Moment bounds for a ligand-bridged pair of spin-3/2 ions

The cluster has seven orbitals and eight electrons, with model parameters in eV:
- ions A and B: orbitals d₁, d₂ and d₃ at ε = −15; U = 8, J = 1
- ligand L: orbital p at ε = 0; no interaction
Each atom has Σ εᵢnᵢ + U Σ nᵢ↑nᵢ↓, plus Kanamori's (U − 5J/2)nᵢnⱼ − 2J Sᵢ·Sⱼ + J(c†ᵢ↑c†ᵢ↓cⱼ↓cⱼ↑ + h.c.) for each pair of its orbitals. The hopping −t Σσ (c†ᵢσ cⱼσ + h.c.) has t = 1.5 for A(d₁)–L(p) and B(d₁)–L(p).

E(S) is this finite model's lowest energy with total spin S, measured from −60 eV, the rounded minimum without hopping. Do high-degree operators on single atoms or bilinears between atoms give the better lower bound?

Bounds are rounded outwards (lower ones down, upper ones up). Gaps and percentages come from the printed numbers, and those marked ≤ are rounded up.

Writing n(s) for n electrons with spin s, the interacting atoms have these lowest energies at and near their fillings:
- A and B: 2(0) at −23; 2(1) at −25; 3(1/2) at −27; 3(3/2) at −30; 4(0) at −23; 4(1) at −25

Without hopping, a lowest state has 3(3/2) on A, 2(0) on L and 3(3/2) on B, at −30 − 30. With it, numerical eigenvectors give E(0) ≤ −0.8953, E(1) ≤ −0.8775, E(2) ≤ −0.8401 and E(3) ≤ −0.7787. For certified lower bounds we minimize ⟨H⟩ over symmetric moments that make ⟨X†Y⟩ positive semidefinite for X and Y in one list for the whole cluster, in a state annihilated by Σnᵢ − 8, by the total Sᶻ − S and S⁺, and by operators that lead to an impossible sector. The list always has 1, c, c† and the bilinears within each atom.

One route adds the bilinears between atoms, which gives the D, Q and G conditions. The other makes each interacting atom's density matrix positive, and adds the spin-½ parts of its cubic operators c†cc and quintic ones c†c†ccc, with adjoints, in which just one orbital, a hopping one, appears an odd number of times. For example, with A's orbitals numbered in order, the commutator of c₁↑ with that atom's energy is −15c₁↑ + 8n₁↓c₁↑ + 5n₂↑c₁↑ + 6n₂↓c₁↑ − S⁻₂c₁↓ + c†₁↓c₂↓c₂↑ + 5n₃↑c₁↑ + 6n₃↓c₁↑ − S⁻₃c₁↓ + c†₁↓c₃↓c₃↑. Spin dressing adds Sᶻc↑ + S⁻c↓, with an ion's spin and another atom's hopping electron.

constraints | moments for each S | seconds | E(0) ≥ | E(1) ≥ | E(2) ≥ | gap/|E(0)|
atomic density matrices | 48, 90, 90 | 0.7 | −1.558 | −1.494 | −1.151 | 74%
those + cubic | 66, 126, 126 | 0.9 | −0.9105 | −0.9030 | −0.8738 | 1.7%
those + cubic + quintic | 181, 356, 356 | 3.5 | −0.9015 | −0.8951 | −0.8646 | 0.69%
DQG | 47, 96, 96 | 0.6 | −0.9181 | −0.8895 | −0.8402 | 2.5%
DQG + atomic density matrices | 66, 134, 134 | 1.3 | −0.9181 | −0.8894 | −0.8402 | 2.5%
both routes | 191, 384, 384 | 4.0 | −0.8997 | −0.8868 | −0.8402 | 0.49%
both + spin dressing | 241, 498, 498 | 6.2 | −0.8965 | −0.8797 | −0.8402 | 0.13%

For the singlet, which hopping takes down to −0.895 eV, DQG leaves 3.7 times the gap that the atomic route does. The trial states put the triplet 17.8 meV above the singlet, and the table proves at least 15.6 meV. These are some uncertified optimal moments for S = 0, each rounded on its own, where a hop is Σσ (c†c + h.c.).

mean of | first row | with cubic | DQG | last row | trial state, symmetrized
electrons in A(d₁) | 1.038 | 1.043 | 1.087 | 1.084 | 1.083
electrons in A(d₂) | 1.040 | 1.022 | 1.000 | 1.000 | 1.000
electrons in L(p) | 1.762 | 1.828 | 1.826 | 1.833 | 1.833
spin squared on A | 3.542 | 3.576 | 3.579 | 3.594 | 3.595
hop A(d₁)–L(p) | 0.915 | 0.608 | 0.615 | 0.593 | 0.591
spin product of A and B | −3.489 | −3.538 | −3.522 | −3.538 | −3.539

Scaling every hopping changes the comparison as follows.

S | factor | E(S) ≤ | with cubic | gap | DQG | gap
0 | 0.25 | −0.05624 | −0.05636 | 0.21% | −0.05639 | 0.27%
0 | 0.5 | −0.2249 | −0.2264 | 0.67% | −0.2269 | 0.89%
0 | 2 | −3.4082 | −3.546 | 4.0% | −3.510 | 3.0%
0 | 4 | −10.7827 | −11.167 | 3.6% | −10.891 | 1.0%
1 | 0.25 | −0.056145 | −0.05632 | 0.31% | −0.056209 | 0.11%
1 | 0.5 | −0.22339 | −0.2258 | 1.1% | −0.22433 | 0.42%
1 | 2 | −3.3281 | −3.508 | 5.4% | −3.4019 | 2.2%
1 | 4 | −10.7180 | −11.118 | 3.7% | −10.819 | 0.94%
2 | 0.25 | −0.055939 | −0.05615 | 0.38% | −0.055941 | ≤0.01%
2 | 0.5 | −0.22032 | −0.2232 | 1.3% | −0.22033 | ≤0.01%
2 | 2 | −3.13073 | −3.327 | 6.3% | −3.13078 | ≤0.01%
2 | 4 | −10.57746 | −10.740 | 1.5% | −10.57748 | ≤0.01%